Relaxation rate of a facilitated spin chain with a softened constraint

In equilibrium the sites of an infinite chain independently hold 0 or 1, with probabilities 1/4 and 3/4. Site i is redrawn at rate 1 if all of {i + 1, i + 2} are 1, and at rate 1/4 otherwise. Bound the generator's gap Δ.

All bounds are rounded outwards (lower ones down, upper ones up). The percentage width comes from the printed bounds, as does the percentage after “at least”, which is rounded down.

Minus the generator is H = Σhᵢ, where hᵢ = g(1 − average over site i), and the rate g depends on the context, which is written with a dot for that site. Comparison with independent sites gives Δ ≥ 1/4.

On 2 free sites (in parentheses) between fixed ones, the nonzero blocks of H are
(00,01,10,11)00 (and 1 more with this spectrum): [[6,−3,−3,0], [−1,4,0,−3], [−1,0,4,−3], [0,−1,−1,2]]/16, eigenvalues 0, 1/4 (×2), 1/2
(00,01,10,11)10: [[6,−3,−3,0], [−1,13,0,−12], [−1,0,4,−3], [0,−4,−1,5]]/16, characteristic polynomial x(4x − 1)(64x² − 96x + 29), eigenvalues 0, 1/4, (6 − √7)/8, (6 + √7)/8
(00,01,10,11)11: [[15,−12,−3,0], [−4,16,0,−12], [−1,0,13,−12], [0,−4,−4,8]]/16, characteristic polynomial x(x − 1)(16x² − 36x + 17), eigenvalues 0, (9 − √13)/8, 1, (9 + √13)/8

On 3 free sites, the slowest blocks of H are
(000,001,010,011,100,101,110,111)00 (and 1 more with this spectrum): [[9,−3,−3,0,−3,0,0,0], [−1,7,0,−3,0,−3,0,0], [−1,0,7,−3,0,0,−3,0], [0,−1,−1,14,0,0,0,−12], [−1,0,0,0,7,−3,−3,0], [0,−1,0,0,−1,5,0,−3], [0,0,−1,0,−1,0,5,−3], [0,0,0,−4,0,−1,−1,6]]/16, characteristic polynomial x(4x − 1)²(8x − 3)(2x − 1)²(64x² − 120x + 53), eigenvalues 0, 1/4 (×2), 3/8, 1/2 (×2), (15 − √13)/16, …
(000,001,010,011,100,101,110,111)10: [[9,−3,−3,0,−3,0,0,0], [−1,16,0,−12,0,−3,0,0], [−1,0,7,−3,0,0,−3,0], [0,−4,−1,17,0,0,0,−12], [−1,0,0,0,7,−3,−3,0], [0,−1,0,0,−1,14,0,−12], [0,0,−1,0,−1,0,5,−3], [0,0,0,−4,0,−4,−1,9]]/16, characteristic polynomial x(4x − 1)(64x² − 96x + 29)(16384x⁴ − 57344x³ + 68096x² − 33280x + 5679), eigenvalues 0, 1/4, 0.406, (6 − √7)/8, 0.661, …

A short certificate, checked exactly, is M = 0.4{h₁,h₂} + 0.6{h₂,h₃} + {h₁,h₃} + ΣᵢΣ_P aᵢ(P) g(P) Pᵢ ≥ 0, where h = Σg(P) P, with one projector P for each context:
context | g | a₁, a₂, a₃ | g − Σa
·00 | 1/4 | −0.1, −0.05, 0.02 | 0.38
·01 | 1/4 | −0.07, −0.07, 0.01 | 0.38
·10 | 1/4 | −0.17, 0.03, 0.01 | 0.38
·11 | 1 | 0.4, 0.2, 0.02 | 0.38
The anticommutators have total weight 1 at each distance up to 2, as in H², and farther terms commute and have products ≥ 0. So the translates of M add up to at most H² − 0.38H, and Δ ≥ 0.38.

Upper bounds. A test function Σₓe^(ikx)uₓ gives Δ ≤ f/S, its Dirichlet form over its variance, per site. Below, [w] is 1 where the string w occurs and 0 elsewhere. For u = [10] at k = π, f sums probability × rate × |change|² over one direction of each move that contributes: 0(1→0)0 3/64 × 1/16 × 1; 1(1→0)0 9/64 × 1/16 × 4; 1(1→0)10 27/256 × 1/16 × 1; 1(1→0)11 81/256 × 1/4 × 1. S is the Fourier sum of the covariances at all distances, and both come from unrounded values. The best few distinct bounds from each length of string, with k the best multiple of π/2 or π/3 for each u:
u | mean | covariance at distance 0, 1, … | k | S | f | Δ ≤
[0] | 1/4 | 3/16 | 0 | 3/16 | 129/1024 | 43/64
[00] | 1/16 | 15/256, 3/256 | 0 | 21/256 | 201/4096 | 67/112
[10] | 3/16 | 39/256, −9/256 | π | 57/256 | 507/4096 | 169/304
[010] | 3/64 | 183/4096, −9/4096, 27/4096 | π | 255/4096 | 633/16384 | 211/340
[110] | 9/64 | 495/4096, −81/4096, −81/4096 | π/2 | 657/4096 | 1611/16384 | 179/292
[1010] | 9/256 | 0.0339, −81/65536, 351/65536, −81/65536 | π | 3249/65536 | 4275/131072 | 25/38
[01010] | 9/1024 | 0.00871, −0.0000772, 0.00157, −0.0000772, … | π | 0.012626 | 0.010381 | 0.823
[101010] | 27/4096 | 0.00655, −0.0000435, 0.00119, −0.0000435, … | π | 0.0095707 | 0.0084031 | 0.879
Optimizing u on 2, 3, 7, 9 sites (2, 4, 64, 256 parameters, 0.4 s) gives Δ ≤ 0.555, 0.503, 0.4804, 0.4803.

Lower bounds. Let εₘ be the least nonzero level of m consecutive terms with the worst fixed boundary. Terms more than 2 apart commute, so their products are ≥ 0, and ‖h‖ ≤ 1. Squaring the block and adding its translates, as Knabe did, then gives Δ ≥ (mεₘ − 2²)/(m − 2), which no length below makes positive. More flexibly, a semidefinite program makes Σᵢⱼhᵢhⱼ/(m − |i − j|) − γΣhᵢ/m + Y⊗1 − 1⊗Y ≥ 0 on the block, where Y acts on the excited states of m − 1 terms, within each class of strings that they connect. Over all translates Y cancels and only distant products are missing, so H² ≥ γH and Δ ≥ γ.
m | largest matrix | εₘ ≥ | that boundary | unknowns in Y | γ | seconds
3 | 8 | 1/4 | …00 | 24 | 0.418 | 0.02
4 | 16 | 1/4 | …00 | 112 | 0.453 | 0.03
5 | 32 | 1/4 | …00 | 480 | 0.4767 | 0.08
6 | 64 | 1/4 | …00 | 1984 | 0.4792 | 2
7 | 128 | 0.249999 | …00 | – | not run | 0.02
8 | 256 | 0.249999 | …00 | – | not run | 0.1

What mattered at m = 6. Each version of that inequality is limited by a worst block state (uncertified), whose products at distance 0, 1, … add up to about the best γ, in units of its energy. With Y = 0 it has ≈0, ≈0, ≈0, ≈0, 40, 60% of its energy on successive terms (averaged over degenerate states), whereas Y forces equal shares.
version | % of its energy in the leading contexts | products by distance | γ
Y = 0 | ·10: 50, ·00: 30, ·01: 20 | 0.250, ≈0, ≈0, ≈0, ≈0, ≈0 | 0.249
no products beyond distance 2 | ·10: 34, ·11: 25, ·01: 21, ·00: 20 | 0.440, −0.018, 0.006 | 0.428
full | ·11: 43, ·10: 24, ·01: 18, ·00: 15 | 0.577, −0.066, −0.055, 0.015, 0.008, 0.001 | 0.4792

So 0.4792 ≤ Δ ≤ 0.4803, a width of 0.23% of the upper bound. The level ε₈ ≤ 0.250001, with ≈0, ≈0, ≈0, ≈0, ≈0, ≈0, 40, 60% of its energy on successive terms (averaged over its degenerate states), lies at least 47% below Δ: the ends put it inside the bulk gap.